Glauber dynamics of the Ising model with mixed couplings in a field on the rectangular lattice

Every site of the rectangular lattice (each site has 2 horizontal bonds and 2 vertical bonds) has a spin + or −. A configuration's weight has a factor 2 per horizontal bond with equal spins, 9/10 per vertical bond with equal spins and 3 per +. At rate 1 each site is redrawn given the rest. Bound the generator's least nonzero decay rate Δ, for all large periodic systems whose sides are multiples of 6 cells.

All bounds and ranges are rounded outwards (lower limits down, upper ones up). The percentage width comes from the printed bounds.

Dobrushin's bound. A one-site difference between two coupled copies heals at rate 1. It spreads to a neighbour no faster than its influence, the total variation by which it changes that neighbour's law. So Δ ≥ 1 − Σ influence. Throughout, outside neighbours are treated as independent, even if shared or adjacent, which only adds cases. A site's law, as one neighbour (the partner) changes, with one row for each value of its odds:
other neighbours | odds +:− without the partner | P(+) if the partner is +, − | influence (decimals rounded up)
horizontal bond:
horizontal +, vertical ++ | 243:50 | 243/268, 243/343 | 0.1983
horizontal +, vertical +− | 6:1 | 12/13, 3/4 | 9/52
horizontal +, vertical −− | 200:27 | 400/427, 100/127 | 0.1494
horizontal −, vertical ++ | 243:200 | 243/343, 243/643 | 0.3306
horizontal −, vertical +− | 3:2 | 3/4, 3/7 | 9/28
horizontal −, vertical −− | 50:27 | 100/127, 25/52 | 2025/6604
vertical bond:
horizontal ++, vertical + | 54:5 | 243/268, 12/13 | 57/3484
horizontal ++, vertical − | 40:3 | 12/13, 400/427 | 76/5551
horizontal +−, vertical + | 27:10 | 243/343, 3/4 | 57/1372
horizontal +−, vertical − | 10:3 | 3/4, 100/127 | 19/508
horizontal −−, vertical + | 27:40 | 243/643, 3/7 | 228/4501
horizontal −−, vertical − | 5:6 | 3/7, 25/52 | 19/364
With the largest influences rounded up, 1 − (2·0.3306 + 2·19/364) gives Δ ≥ 0.234.

Pairs. Minus the generator is a sum H of projectors hₓ = 1 − (conditional average over site x), which commute unless adjacent, so H² ≥ H + Σ{h,h′} over bonds. Also {h,h′} ≥ −c(h + h′), with c the two sites' maximal correlation given the rest. The largest distinct values:
bond | their odds without each other | joint weights | c²
horizontal | 243:200, 243:200 | [[59049,24300], [24300,40000]] | 0.10926
vertical | 5:6, 5:6 | [[75,100], [100,108]] | 1900²/(175·208·175·208) = 361/132496
So the largest c on each bond equals the largest influence, and this gains nothing on Dobrushin.

The coefficient of h may depend on the other sites, which h leaves alone. An exact check shows {h,h′} + ah + a′h′ ≥ 0 with these a, listed by the site's odds without its partner, for partner +, −:
vertical bond: 54:5 → 0.02, 0.04; 40:3 → 0.02, 0.04; 27:10 → 0.03, 0.08; 27:40 → 0.03, 0.07; 10:3 → 0.03, 0.08; 5:6 → 0.03, 0.08
horizontal bond: 243:50 → 0.28, 0.11; 243:200 → 0.41, 0.27; 6:1 → 0.27, 0.08; 200:27 → 0.26, 0.05; 50:27 → 0.38, 0.22; 3:2 → 0.4, 0.24
Over its bonds, a site's a add up, for example, to 2·0.02 + 2·0.28 = 0.6 amid horizontal ++, vertical ++; 0.04 + 0.02 + 2·0.27 = 0.6 amid horizontal ++, vertical +−; 2·0.03 + 0.11 + 0.41 = 0.58 amid horizontal +−, vertical ++; 0.08 + 0.03 + 0.08 + 0.4 = 0.59 amid horizontal +−, vertical +−; 2·0.08 + 0.05 + 0.38 = 0.59 amid horizontal +−, vertical −−; 2·0.03 + 2·0.27 = 0.6 amid horizontal −−, vertical ++; 0.07 + 0.03 + 2·0.24 = 0.58 amid horizontal −−, vertical +−. The largest possible sum is 0.6, so Δ ≥ 0.4.

Clusters. A semidefinite program shares the products in H² among the bonds and the connected sets of k sites, so that each set's Σb{h,h′} + Σah is ≥ 0 for every boundary. Then Δ ≥ 1 − Σa, summed over the sets that contain a site.
k | shapes | boundary cases | Δ ≥ (each a constant) | Δ ≥ (each a depends on the neighbours) | unknowns in the latter | seconds
2 | 2 | 42 | 0.234 | 0.428 | 24 | 0.02
3 | 3 | 312 | 0.325 | 0.498 | 113 | 0.5
4 | 9 | 2428 | 0.404 | 0.508 | 359 | 30
Without the positive products of non-neighbours, k = 4 gives 0.448.

Upper bound. Δ ≤ ⟨H²⟩/⟨H⟩ for any test function. Take Σεₓuₓ, with u = 1, −1 on +, − and ε changing sign across vertical bonds only. With dₓ = hₓuₓ, the ratio is 1 + 2Σ_bonds Re(ε*ε′)⟨dd′⟩/Σ_sites |ε|²⟨d²⟩. Each average lies between its extremes over all boundary conditions of a surrounding patch:
patch | ⟨d²⟩ | ⟨dd′⟩ horizontal | ⟨dd′⟩ vertical | Δ ≤
8 sites (0.01 s) | 0.389 to 0.631 | −0.143 to −0.073 | 0.0073 to 0.0193 | 0.746
10 sites (0.01 s) | 0.413 to 0.57 | −0.142 to −0.08 | 0.0079 to 0.0191 | 0.692
14 sites (0.03 s) | 0.426 to 0.504 | −0.14 to −0.087 | 0.009 to 0.0156 | 0.620
20 sites (0.5 s) | 0.442 to 0.5 | −0.109 to −0.091 | 0.0095 to 0.0123 | 0.598
Per cell, the last is 1 + (−2·0.091 − 2·0.0095)/(0.5). So 0.508 ≤ Δ ≤ 0.598, a width of 15% of the upper bound.